A particle in a polyiamond of 38 triangles

·· ▼A ▲B ▼C ▲D ▼E ▲F ▼G ▲H ··
▼I ▲J ▼K ▲L ▼M ▲N ▼O ▲P ▼Q ▲R
▲S ▼T ▲U ▼V ▲W ▼X ▲Y ▼Z ▲a ▼b
▼c ▲d ▼e ▲f ▼g ▲h ▼i ·· ▼j ··
·· ·· ·· ▼k ·· ▼l ·· ·· ·· ··

These equilateral triangles of side 1 are joined along their common edges. Bound the lowest eigenvalue λ₁ of the continuum −∇² with hard walls. Where is the particle?

Bounds are rounded outwards (lower ones down, upper ones up), and the tabulated levels μ are rounded down. Gaps come from the printed bounds.

The area is 19√3/2, so Faber–Krahn gives λ₁ ≥ 1.104. Along the three lattice directions, chord lengths ℓ are at most (5, 5, 5) in W; (5, 5, 4) in K, L, N, O, V, X and g; (5, 4, 4) in B, F, J, M, P, T, U, Y, Z, f and h. Each chord costs at least π²/ℓ², |∇ψ|² is 2/3 of the three squared derivatives' sum, and no triangle, listed or not, has a smaller Σ1/ℓ² than the first, so λ₁ ≥ (2π²/3)(1/25 + 1/25 + 1/25) ≥ 0.7895.

Crouzeix–Raviart functions are linear on each triangle and match only at edge midpoints. Their lowest level μ obeys μu = 16u − 4s, where s sums u over the other edges of an edge's two triangles. By Collatz–Wielandt, the largest s/u for any positive u on the 47 inner edges bounds μ from below:

edge | u | s | s/u ≤
AB | 22 | 30 + 51 = 81 | 3.682
BC | 30 | 22 + 51 + 38 = 111 | 3.700
BK | 51 | 22 + 30 + 57 + 80 = 189 | 3.706
CD | 38 | 30 + 39 + 70 = 139 | 3.658
DE | 39 | 38 + 70 + 34 = 142 | 3.642
DM | 70 | 38 + 39 + 91 + 92 = 260 | 3.715
EF | 34 | 39 + 29 + 58 = 126 | 3.706
FG | 29 | 34 + 58 + 14 = 106 | 3.656
FO | 58 | 34 + 29 + 84 + 66 = 213 | 3.673
GH | 14 | 29 + 22 = 51 | 3.643
HQ | 22 | 14 + 45 + 21 = 80 | 3.637
IJ | 29 | 57 + 50 = 107 | 3.690
JK | 57 | 51 + 29 + 50 + 80 = 210 | 3.685
JT | 50 | 29 + 57 + 35 + 64 = 185 | 3.700
KL | 80 | 51 + 57 + 91 + 96 = 295 | 3.688
LM | 91 | 70 + 80 + 96 + 92 = 338 | 3.715
LV | 96 | 80 + 91 + 87 + 98 = 356 | 3.709
MN | 92 | 70 + 91 + 84 + 96 = 341 | 3.707
NO | 84 | 58 + 92 + 96 + 66 = 312 | 3.715
NX | 96 | 92 + 84 + 97 + 82 = 355 | 3.698
OP | 66 | 58 + 84 + 45 + 58 = 245 | 3.713
PQ | 45 | 22 + 66 + 58 + 21 = 167 | 3.712
PZ | 58 | 66 + 45 + 62 + 42 = 215 | 3.707
QR | 21 | 22 + 45 + 11 = 78 | 3.715
Rb | 11 | 21 + 19 = 40 | 3.637
ST | 35 | 50 + 13 + 64 = 127 | 3.629
Sc | 13 | 35 + 13 = 48 | 3.693
TU | 64 | 50 + 35 + 87 + 64 = 236 | 3.688
UV | 87 | 96 + 64 + 64 + 98 = 322 | 3.702
Ue | 64 | 64 + 87 + 35 + 51 = 237 | 3.704
VW | 98 | 96 + 87 + 97 + 83 = 363 | 3.705
WX | 97 | 96 + 98 + 83 + 82 = 359 | 3.702
Wg | 83 | 98 + 97 + 59 + 54 = 308 | 3.711
XY | 82 | 96 + 97 + 62 + 48 = 303 | 3.696
YZ | 62 | 58 + 82 + 48 + 42 = 230 | 3.710
Yi | 48 | 82 + 62 + 34 = 178 | 3.709
Za | 42 | 58 + 62 + 19 + 17 = 156 | 3.715
ab | 19 | 11 + 42 + 17 = 70 | 3.685
aj | 17 | 42 + 19 = 61 | 3.589
cd | 13 | 13 + 35 = 48 | 3.693
de | 35 | 64 + 13 + 51 = 128 | 3.658
ef | 51 | 64 + 35 + 59 + 30 = 188 | 3.687
fg | 59 | 83 + 51 + 30 + 54 = 218 | 3.695
fk | 30 | 51 + 59 = 110 | 3.667
gh | 54 | 83 + 59 + 34 + 24 = 200 | 3.704
hi | 34 | 48 + 54 + 24 = 126 | 3.706
hl | 24 | 54 + 34 = 88 | 3.667

So μ ≥ 16 − 4×26/7 = 8/7, from DM, LM, NO, QR and Za. Liu's bound 1/λ₁ ≤ 1/μ + (0.1893h)² allows for what such functions miss on triangles of side h. With h = 1 it gives λ₁ ≥ 1.097. From above, take a continuous piecewise linear ψ with these values on the lattice with h = 1/2, where dots lie on the wall:

     ·   ·   ·   ·   ·   ·   ·   ·   ·
       ·   2   5   7   8   7   6   3   ·
 ·   ·   ·   8  12  14  14  12   9   5   ·
   ·   3   8  14  18  19  17  13   9   4   ·
     ·   7  14  18  20  19  16  11   6   2   ·
   ·   5  11  15  18  18  15  10   6   3   ·
 ·   3   7  11  14  14  13   8   ·   2   ·
   ·   3   5   7   8   8   6   ·   ·   ·
     ·   ·   ·   3   ·   2   ·       ·
               ·   ·   ·   ·
                 ·       ·

With Σψ² = 6799 and Σψψ′ = 18620 over neighbouring pairs, λ₁ ≤ 32(20397 − 18620)/(20397 + 18620) ≤ 1.458. On finer meshes, the same two methods give:

h | edges | μ | lower | upper | gap/upper | time
1/2 | 208 | 1.297 | 1.282 | 1.445 | 11% | 20 ms
1/4 | 872 | 1.335 | 1.331 | 1.391 | 4.3% | 20 ms
1/8 | 3568 | 1.3499 | 1.348 | 1.372 | 1.7% | 60 ms
1/16 | 14432 | 1.3559 | 1.3556 | 1.3648 | 0.67% | 0.7 s (also bounding λ₂ to λ₅)

Given λ₂ ≥ 2.78 from the last mesh, Lehmann–Goerisch with 2753 quartic functions narrows this to 1.360152 ≤ λ₁ ≤ 1.360192.

From the largest down, the probabilities in the best trial state, and in brackets those of the Crouzeix–Raviart eigenvector at h = 1 (both uncertified), are N 9.3% (8.1%), X 9.0% (8.3%), V 8.8% (8.5%), W 8.5% (8.5%), L 8.1% (7.8%), M 8.0% (7.1%), O 5.6% (4.8%), U 4.7% (5.0%), Y 4.0% (4.2%), P 3.6% (3.2%), g 3.6% (4.3%), K 3.4% (3.9%) and the other 26 together 23.4% (26.3%).